Three-index conditions on a few orbitals: triplet SeO at 2 Å, (12e, 8o)

The bond is stretched from 1.64 to 2 Å. H is the Coulomb Hamiltonian of 12 electrons in the 8 natural orbitals of a ³A₂ CASSCF/cc-pVDZ solution, with 15 inner orbitals (8 a₁, 1 a₂, 3 b₁, 3 b₂) kept full. This finite model is defined by its integrals in double precision, and its lower bounds say nothing about the continuum.

Orbitals (C2v labels; main atomic weights):
1 (a₁): mainly s (σ); O 2s 66%, Se 4s 34%
2 (a₁): mainly s (σ); Se 4s 62%, O 2s 32%
3 (b₁), 4 (b₂): π; O 2p 50%, Se 4p 50%
5 (a₁): σ; O 2p 61%, Se 4p 37%
6 (b₁), 7 (b₂): π*; Se 4p 50%, O 2p 50%
8 (a₁): σ*; Se 4p 57%, O 2p 34%

The determinant Φ with occupations |22222110⟩ and unpaired spins up lies at −2474.5163 hartree. E is H's lowest triplet eigenvalue, in millihartree (mEh) from there, and −E will be called the correlation energy. On which orbitals must T1 and T2′ be imposed to mend the DQG lower bound?

Energy bounds are rounded outwards (lower ones down, upper ones up). The gaps and percentages that follow come from the printed numbers.

⟨H⟩ is linear in the one- and two-electron density matrices (the moments), so its minimum under conditions that every state obeys is a lower bound, here certified in interval arithmetic. The minimizing moments are called the optimum. With annihilators a, occupations n = a†a and their total N, ⟨B†B⟩ ≥ 0 for any linear combination B of monomials aa (D), a†a† (Q) or a†a (G). For aaa (T1) or a†aa (T2), the three-electron terms cancel in ⟨B†B + BB†⟩ ≥ 0. T2′ is ⟨B†B + CC†⟩ ≥ 0, where C is of type a†aa and B adds single annihilators to it. With S_z = S = 1, the sum rules are ⟨X(N↑ − 7)⟩ = ⟨X(N↓ − 5)⟩ = ⟨XS₊⟩ = 0 for X = 1 or a†a.

Full CI (96 ³A₂ functions) gives a state Ψ with the leading weights |22222110⟩ 0.847, |22112220⟩ 0.068, |22121211⟩ 0.024, |22211121⟩ 0.024, |22220112⟩ 0.019, |22110222⟩ 0.013 and occupations 1.999, 1.997, 1.894, 1.894, 1.887, 1.105, 1.105, 0.120. Ψ proves E ≤ −137.894 and is numerically exact, so a lower bound's gap to that is its own slack. DQG gives E ≥ −145.09 in 1.6 s, a gap of 7.196 mEh, or 5.2% of the correlation energy.

Restricted to k orbitals, T1 and T2′ are matrices with one row for each operator, or C(2k,3) + 2k C(2k,2) + 2k rows. The DQG optimum, with (uncertified) occupations 1.998, 1.996, 1.889, 1.889, 1.877, 1.108, 1.108, 0.134, violates them by over 10⁻⁵ on 0 of the 28 pairs, 11 of the 56 triples and 47 of the 70 quadruples of orbitals. An eigenvalue is the least value of a condition's mean square over B with coefficients of norm 1. Each line below adds the conditions on one of the most violated sets to DQG, or on all sets of a size at once, as separate matrices.
orbitals | rows | lowest eigenvalue | E ≥ | DQG gap closed
{3,5,6} | 116 | −0.0013 | −145.08 | 0.1%
{4,5,7} | 116 | −0.0013 | −145.08 | 0.1%
{3,6,7} | 116 | −0.00091 | −145.08 | 0.1%
{3,5,6,8} | 288 | −0.0036 | −144.96 | 1.8%
{4,5,7,8} | 288 | −0.0036 | −144.96 | 1.8%
{2,3,5,6} | 288 | −0.0013 | −145.08 | 0.1%
{2,4,5,7} | 288 | −0.0013 | −145.08 | 0.1%
all pairs | 896 | – | −145.09 | 0%
all triples | 6496 | – | −144.97 | 1.7%

Now grow the best of those quadruples, 4 [π], 5 [σ], 7 [π*] and 8 [σ*], by adding each time the orbital that exposes the lowest eigenvalue. The DQG optimum violates T1 on the set. Take B₁ = a₈↓a₈↑a₇↓, B₂ = a₇↓a₅↓a₅↑ and B₃ = a₈↓a₅↑a₄↓ (braces are anticommutators).
rounded mean of | Ψ | DQG
{B₁†, B₁} = n₇↓n₈↑n₈↓ + (1−n₇↓)(1−n₈↑)(1−n₈↓) = 1 − n₇↓ − n₈↑ − n₈↓ + n₇↓n₈↑ + n₇↓n₈↓ + n₈↑n₈↓ | 0.8601 | 0.8381
{B₂†, B₂} = n₅↑n₅↓n₇↓ + (1−n₅↑)(1−n₅↓)(1−n₇↓) | 0.0873 | 0.0993
{B₃†, B₃} = n₄↓n₅↑n₈↓ + (1−n₄↓)(1−n₅↑)(1−n₈↓) | 0.0241 | 0.0300
{B₁†, B₂} = [n₇↓ + (1−n₇↓)]a†₈↑a†₈↓a₅↓a₅↑ = a†₈↑a†₈↓a₅↓a₅↑ | −0.1560 | −0.1637
{B₁†, B₃} = [n₈↓ + (1−n₈↓)]a†₇↓a†₈↑a₅↑a₄↓ = a†₇↓a†₈↑a₅↑a₄↓ | 0.1130 | 0.1318
{B₂†, B₃} = −[n₅↑ + (1−n₅↑)]a†₅↓a†₇↓a₈↓a₄↓ = −a†₅↓a†₇↓a₈↓a₄↓ | −0.0403 | −0.0519
For B = B₁ − 4B₂ − 11B₃, the last column gives ⟨B†B + BB†⟩ = 0.8381 + 16×0.0993 + 121×0.0300 + 8×0.1637 − 22×0.1318 − 88×0.0519 = −0.1003, against 0.3886 in Ψ.
The DQG optimum violates T2′ on the set. Take B₁ = a†₄↑a₈↓a₈↑ and B₂ = a†₇↓a₈↓a₅↓.
rounded mean of | Ψ | DQG
{B₁†, B₁} = (1−n₄↑)n₈↑n₈↓ + n₄↑(1−n₈↑)(1−n₈↓) = n₄↑ − n₄↑n₈↑ − n₄↑n₈↓ + n₈↑n₈↓ | 0.9155 | 0.9016
{B₂†, B₂} = n₅↓(1−n₇↓)n₈↓ + (1−n₅↓)n₇↓(1−n₈↓) | 0.0065 | 0.0010
{B₁†, B₂} = −[n₈↓ + (1−n₈↓)]a†₇↓a†₈↑a₅↓a₄↑ = −a†₇↓a†₈↑a₅↓a₄↑ | 0.0398 | 0.0419
In the last column the cross term's size exceeds the Cauchy–Schwarz limit √(0.9016×0.0010) = 0.0300. For B = B₁ − 15B₂, ⟨B†B + BB†⟩ = 0.9016 + 225×0.0010 − 30×0.0419 = −0.1304, against 1.1840 in Ψ. With 288 rows on {4,5,7,8} (1.5 s), E ≥ −144.96: 1.8% of the DQG gap is closed.

Adding orbital 1, 2, 3 or 6 would expose an eigenvalue of −0.00063, −0.0012, −0.0051 or −0.0042, so 3 [π] is next. The previous optimum violates T1 on the enlarged set. Take B₁ = a₅↓a₄↓a₃↑, B₂ = a₅↑a₄↓a₃↓, B₃ = a₈↑a₇↓a₃↓ and B₄ = a₈↓a₇↓a₃↑, with {B₁†, B₃} = {B₂†, B₄} = 0.
rounded mean of | Ψ | optimum
{B₁†, B₁} = n₃↑n₄↓n₅↓ + (1−n₃↑)(1−n₄↓)(1−n₅↓) = 1 − n₃↑ − n₄↓ − n₅↓ + n₃↑n₄↓ + n₃↑n₅↓ + n₄↓n₅↓ | 0.862148 | 0.849734
{B₂†, B₂} = n₃↓n₄↓n₅↑ + (1−n₃↓)(1−n₄↓)(1−n₅↑) | 0.866389 | 0.846408
{B₃†, B₃} = n₃↓n₇↓n₈↑ + (1−n₃↓)(1−n₇↓)(1−n₈↑) | 0.025025 | 0.027828
{B₄†, B₄} = n₃↑n₇↓n₈↓ + (1−n₃↑)(1−n₇↓)(1−n₈↓) | 0.024194 | 0.019367
{B₁†, B₂} = [n₄↓ + (1−n₄↓)]a†₃↑a†₅↓a₅↑a₃↓ = a†₃↑a†₅↓a₅↑a₃↓ | −0.004850 | −0.006664
{B₁†, B₄} = [n₃↑ + (1−n₃↑)]a†₄↓a†₅↓a₈↓a₇↓ = a†₄↓a†₅↓a₈↓a₇↓ | 0.100862 | 0.115059
{B₂†, B₃} = [n₃↓ + (1−n₃↓)]a†₄↓a†₅↑a₈↑a₇↓ = a†₄↓a†₅↑a₈↑a₇↓ | 0.112957 | 0.132958
{B₃†, B₄} = [n₇↓ + (1−n₇↓)]a†₃↓a†₈↑a₈↓a₃↑ = a†₃↓a†₈↑a₈↓a₃↑ | 0.004044 | 0.005325
For B = 5B₁ − 4B₂ + 27B₃ − 37B₄, the last column gives ⟨B†B + BB†⟩ = 25×0.849734 + 16×0.846408 + 729×0.027828 + 1369×0.019367 + 40×0.006664 − 370×0.115059 − 216×0.132958 − 1998×0.005325 = −0.077635, against 17.177171 in Ψ.
The previous optimum violates T2′ on the enlarged set. Take B₁ = a†₇↓a₅↓a₃↑, B₂ = a†₇↓a₅↑a₃↓, B₃ = a†₄↓a₈↑a₃↓ and B₄ = a†₄↓a₈↓a₃↑, with {B₁†, B₃} = {B₂†, B₄} = 0.
rounded mean of | Ψ | optimum
{B₁†, B₁} = n₃↑n₅↓(1−n₇↓) + (1−n₃↑)(1−n₅↓)n₇↓ = n₇↓ + n₃↑n₅↓ − n₃↑n₇↓ − n₅↓n₇↓ | 0.8624 | 0.8487
{B₂†, B₂} = n₃↓n₅↑(1−n₇↓) + (1−n₃↓)(1−n₅↑)n₇↓ | 0.8646 | 0.8437
{B₃†, B₃} = n₃↓(1−n₄↓)n₈↑ + (1−n₃↓)n₄↓(1−n₈↑) | 0.0233 | 0.0259
{B₄†, B₄} = n₃↑(1−n₄↓)n₈↓ + (1−n₃↑)n₄↓(1−n₈↓) | 0.0247 | 0.0188
{B₁†, B₂} = [(1−n₇↓) + n₇↓]a†₃↑a†₅↓a₅↑a₃↓ = a†₃↑a†₅↓a₅↑a₃↓ | −0.0049 | −0.0067
{B₁†, B₄} = −[n₃↑ + (1−n₃↑)]a†₄↓a†₅↓a₈↓a₇↓ = −a†₄↓a†₅↓a₈↓a₇↓ | −0.1009 | −0.1151
{B₂†, B₃} = −[n₃↓ + (1−n₃↓)]a†₄↓a†₅↑a₈↑a₇↓ = −a†₄↓a†₅↑a₈↑a₇↓ | −0.1130 | −0.1330
{B₃†, B₄} = [(1−n₄↓) + n₄↓]a†₃↓a†₈↑a₈↓a₃↑ = a†₃↓a†₈↑a₈↓a₃↑ | 0.0040 | 0.0053
For B = B₁ − B₂ − 6B₃ + 7B₄, the last column gives ⟨B†B + BB†⟩ = 0.8487 + 0.8437 + 36×0.0259 + 49×0.0188 + 2×0.0067 − 14×0.1151 − 12×0.1330 − 84×0.0053 = −0.0932, against 0.6813 in Ψ. With 580 rows on {3,4,5,7,8} (2.1 s), E ≥ −144.50: 8.2% of the DQG gap is closed.

Adding orbital 1, 2 or 6 would expose an eigenvalue of −0.00080, −0.0018 or −0.015, so 6 [π*] is next. The previous optimum violates T1 on the enlarged set. Take B₁ = a₈↓a₄↓a₃↓, B₂ = a₇↓a₅↓a₃↓ and B₃ = a₆↓a₅↓a₄↓.
rounded mean of | Ψ | optimum
{B₁†, B₁} = n₃↓n₄↓n₈↓ + (1−n₃↓)(1−n₄↓)(1−n₈↓) = 1 − n₃↓ − n₄↓ − n₈↓ + n₃↓n₄↓ + n₃↓n₈↓ + n₄↓n₈↓ | 0.0887 | 0.0964
{B₂†, B₂} = n₃↓n₅↓n₇↓ + (1−n₃↓)(1−n₅↓)(1−n₇↓) | 0.0221 | 0.0314
{B₃†, B₃} = n₄↓n₅↓n₆↓ + (1−n₄↓)(1−n₅↓)(1−n₆↓) | 0.0221 | 0.0271
{B₁†, B₂} = [n₃↓ + (1−n₃↓)]a†₄↓a†₈↓a₇↓a₅↓ = a†₄↓a†₈↓a₇↓a₅↓ | 0.0403 | 0.0501
{B₁†, B₃} = −[n₄↓ + (1−n₄↓)]a†₃↓a†₈↓a₆↓a₅↓ = −a†₃↓a†₈↓a₆↓a₅↓ | −0.0403 | −0.0509
{B₂†, B₃} = [n₅↓ + (1−n₅↓)]a†₃↓a†₇↓a₆↓a₄↓ = a†₃↓a†₇↓a₆↓a₄↓ | −0.0219 | −0.0218
For B = B₁ − B₂ + B₃, the last column gives ⟨B†B + BB†⟩ = 0.0964 + 0.0314 + 0.0271 − 2×0.0501 − 2×0.0509 + 2×0.0218 = −0.0035, against 0.0155 in Ψ.
The previous optimum violates T2′ on the enlarged set. Take B₁ = a†₃↑a₈↓a₆↓ and B₂ = a†₈↑a₆↓a₃↓.
rounded mean of | Ψ | optimum
{B₁†, B₁} = (1−n₃↑)n₆↓n₈↓ + n₃↑(1−n₆↓)(1−n₈↓) = n₃↑ − n₃↑n₆↓ − n₃↑n₈↓ + n₆↓n₈↓ | 0.8622 | 0.8555
{B₂†, B₂} = n₃↓n₆↓(1−n₈↑) + (1−n₃↓)(1−n₆↓)n₈↑ | 0.0005 | −0.0003
{B₁†, B₂} = [n₆↓ + (1−n₆↓)]a†₈↑a†₈↓a₃↓a₃↑ = a†₈↑a†₈↓a₃↓a₃↑ | −0.0205 | −0.0270
The last column's −0.0003 for B₂ is already impossible, and the cross term makes it worse. For B = B₁ + 19B₂, ⟨B†B + BB†⟩ = 0.8555 − 361×0.0003 − 38×0.0270 = −0.2788, against 0.2637 in Ψ. With 1,024 rows on {3,4,5,6,7,8} (3.6 s), E ≥ −140.64: 62% of the DQG gap is closed.

Adding orbital 1 or 2 would expose an eigenvalue of −0.0018 or −0.0035, so 2 [mainly s (σ)] is next. With 1,652 rows on {2,3,4,5,6,7,8} (6.8 s), E ≥ −139.868: 73% of the DQG gap is closed.

Orbital 1 [mainly s (σ)] comes last. With 2,496 rows on {1,2,3,4,5,6,7,8} (17 s), E ≥ −138.798: 87% of the DQG gap is closed, and 0.904 mEh (0.66% of the correlation energy) is left.

So 6 of the 8 orbitals, with 41% of the rows, bring 71% of what all 8 gain.